Order of two Bloch levels at X in a rectangular lattice with plane group pg

A particle in the infinite continuum has H = −∇² + V, with

V = 0.4 C₁ + 0.5 C₂ + 0.1 C₃
C₁ = cos x
C₂ = sin x sin y
C₃ = sin 2y

The coordinates are the phases bᵢ·r of the cell's reciprocal basis, so ∇² = ∂x² + 1.5∂y², with energies in units of ħ²b₁²/2m. Reciprocal vectors G = (h, j) have integer entries, and |G|² = h² + 1.5j².

At Bloch vector k = (1/2, 0), sector A is odd under (x, y) → (−x, y + π). Sector B is even under (−x, y + π). Bound their lowest levels, E_A and E_B, and Δ = E_B − E_A.

Bounds are rounded outwards (lower ones down, upper ones up). Percentages and bounds on Δ come from the printed numbers.

Term by term V ≥ −(0.4×1 + 0.5×1 + 0.1×1) = −1, and subdividing the cell proves V ≥ v = −0.682.

Sector A has symmetrized waves of kinetic energy 0.25, 1.75, 1.75, …, of which nine are needed.

function | kinetic energy t | mean square
f₁ = sin(x/2) | 0.25 | 1/2
f₂ = cos(x/2) cos y | 1.75 | 1/4
f₃ = cos(x/2) sin y | 1.75 | 1/4
f₄ = sin(3x/2) | 2.25 | 1/2
f₅ = cos(3x/2) sin y | 3.75 | 1/4
f₆ = sin(x/2) sin 2y | 6.25 | 1/4
f₇ = sin(x/2) cos 2y | 6.25 | 1/4
f₈ = sin(3x/2) cos 2y | 8.25 | 1/4
f₉ = cos(x/2) cos 3y | 13.75 | 1/4

C₁f₁ = −(1/2) f₁ + (1/2) f₄
C₂f₁ = (1/2) f₃ − (1/2) f₅
C₃f₁ = f₆
Vf₁ = −0.2 f₁ + 0.25 f₃ + 0.2 f₄ − 0.25 f₅ + 0.1 f₆
C₁f₃ = (1/2) f₃ + (1/2) f₅
C₂f₃ = (1/4) f₁ + (1/4) f₄ − (1/4) f₇ − (1/4) f₈
C₃f₃ = (1/2) f₂ − (1/2) f₉
Vf₃ = 0.125 f₁ + 0.05 f₂ + 0.2 f₃ + 0.125 f₄ + 0.2 f₅ − 0.125 f₇ − 0.125 f₈ − 0.05 f₉

So f₁ has energy θ = 0.25 − 0.2 = 0.05, and squared couplings (after normalization) w₃ = 0.25²/2 = 0.03125, w₄ = 0.2² = 0.04, w₅ = 0.25²/2 = 0.03125 and w₆ = 0.1²/2 = 0.005. Orthogonal to f₁ and f₃, H ≥ t + v ≥ 1.75 − 0.682 = 1.068. So E = −0.001 is a lower bound if the Schur complement of H − E on f₁ and f₃ is nonnegative. Each other function lowers that by at most the product of its couplings over t + v − E, which leaves 1/2 × [[a, b], [b, c]], with
a = 0.051 − 0.04/1.569 − 0.03125/3.069 − 0.005/5.569 ≥ 0.01442
c = 0.9755 − 0.00125/1.069 − 0.015625/1.569 − 0.02/3.069 − 0.0078125/5.569 − 0.0078125/7.569 − 0.00125/13.069 ≥ 0.95532
|b| = |0.125 − 0.025/1.569 + 0.025/3.069| ≤ 0.11722
As a > 0 and ac ≥ b², E_A ≥ −0.001. From above, f₁ + u f₃ has energy (0.05 + 0.25 u + 0.975 u²)/(1 + 0.5 u²), and u = −0.13 gives E_A ≤ 0.0337.

Sector B starts at t = 0.25, 1.75, 1.75, …, of which nine are needed.

function | t | mean square
g₁ = cos(x/2) | 0.25 | 1/2
g₂ = sin(x/2) sin y | 1.75 | 1/4
g₃ = sin(x/2) cos y | 1.75 | 1/4
g₄ = cos(3x/2) | 2.25 | 1/2
g₅ = sin(3x/2) sin y | 3.75 | 1/4
g₆ = cos(x/2) cos 2y | 6.25 | 1/4
g₇ = cos(x/2) sin 2y | 6.25 | 1/4
g₈ = cos(3x/2) cos 2y | 8.25 | 1/4
g₉ = sin(x/2) cos 3y | 13.75 | 1/4

C₁g₁ = (1/2) g₁ + (1/2) g₄
C₂g₁ = (1/2) g₂ + (1/2) g₅
C₃g₁ = g₇
Vg₁ = 0.2 g₁ + 0.25 g₂ + 0.2 g₄ + 0.25 g₅ + 0.1 g₇
C₁g₂ = −(1/2) g₂ + (1/2) g₅
C₂g₂ = (1/4) g₁ − (1/4) g₄ − (1/4) g₆ + (1/4) g₈
C₃g₂ = (1/2) g₃ − (1/2) g₉
Vg₂ = 0.125 g₁ − 0.2 g₂ + 0.05 g₃ − 0.125 g₄ + 0.2 g₅ − 0.125 g₆ + 0.125 g₈ − 0.05 g₉

Here θ = 0.25 + 0.2 = 0.45, and w₂ = 0.25²/2 = 0.03125, w₄ = 0.2² = 0.04, w₅ = 0.25²/2 = 0.03125 and w₇ = 0.1²/2 = 0.005. Keeping g₁ and g₂, with E = 0.3709 below 1.75 − 0.682:
a = 0.0791 − 0.04/1.1971 − 0.03125/2.6971 − 0.005/5.1971 ≥ 0.03313
c = 0.58955 − 0.00125/0.6971 − 0.015625/1.1971 − 0.02/2.6971 − 0.0078125/5.1971 − 0.0078125/7.1971 − 0.00125/12.6971 ≥ 0.5646
|b| = |0.125 + 0.025/1.1971 − 0.025/2.6971| ≤ 0.13662
As a > 0 and ac ≥ b², E_B ≥ 0.3709. From above, g₁ + u g₂ has energy (0.45 + 0.25 u + 0.775 u²)/(1 + 0.5 u²), and u = −0.22 gives E_B ≤ 0.4223.

So far 0.3372 ≤ Δ ≤ 0.4233, which already puts A lower. Now let P project on a sector's n functions of least kinetic energy, listed above or not. Ritz's upper bound ignores the rest. Schur's lower bound keeps the couplings to them, but lowers V to −0.682 among them. Aronszajn's lowers W = V + 0.682 ≥ 0 to WP(PWP)⁻¹PW, and also bounds the second level, which Temple's inequality needs.

sector | n | Ritz (upper) | Schur | Aronszajn | Temple | (upper − best lower)/splitting | time
A | 1 | 0.050 | −0.016 | −0.008 | −0.056 | 15% | 3 ms
A | 3 | 0.034 | −0.001 | 0.001 | −0.017 | 8.7% | 3 ms
A | 9 | 0.00775 | 0.00763 | 0.00763 | 0.00726 | 0.032% | 3 ms
A | 20 | 0.0076422 | 0.0076409 | 0.0076409 | 0.0076321 | 0.00034% | 3 ms
B | 1 | 0.450 | 0.360 | 0.367 | 0.276 | 22% | 3 ms
B | 3 | 0.423 | 0.370 | 0.375 | 0.347 | 13% | 3 ms
B | 9 | 0.38789 | 0.38765 | 0.38766 | 0.38641 | 0.061% | 3 ms
B | 20 | 0.38767550 | 0.38767462 | 0.38767462 | 0.38766349 | 0.00023% | 3 ms

Hence 0.38003242 ≤ Δ ≤ 0.38003460, and A is lower. Among all the levels at this k (uncertified), E_A is band 1 and E_B is band 2.

First-order perturbation theory gives Δ = 0.4. Second order gives 0.05 − 0.03125/1.5 − 0.04/2 − 0.03125/3.5 − 0.005/6 ≈ −0.0006 for A, which is provably too low, by about 2.2% of |Δ|. For B it gives 0.45 − 0.03125/1.5 − 0.04/2 − 0.03125/3.5 − 0.005/6 ≈ 0.3994, which is provably too high, by about 3.1% of |Δ|.

Against E_B ≈ 0.3876747 (from a more precise calculation), at n = 9 the Ritz value, 0.3878818, is 0.0002071 too high and the Schur bound, 0.3876574, is 0.0000173 too low. The omitted part of the state has mean kinetic energy 8.1 and mean potential −0.11 (uncertified), where the bound assumes −0.682. Giving every omitted function the least of their kinetic energies, 7.75, makes the Schur bound 0.3876421, which multiplies its error by 1.9. Using the floor −1 instead makes the Schur bound 0.3876467, which multiplies its error by 1.6.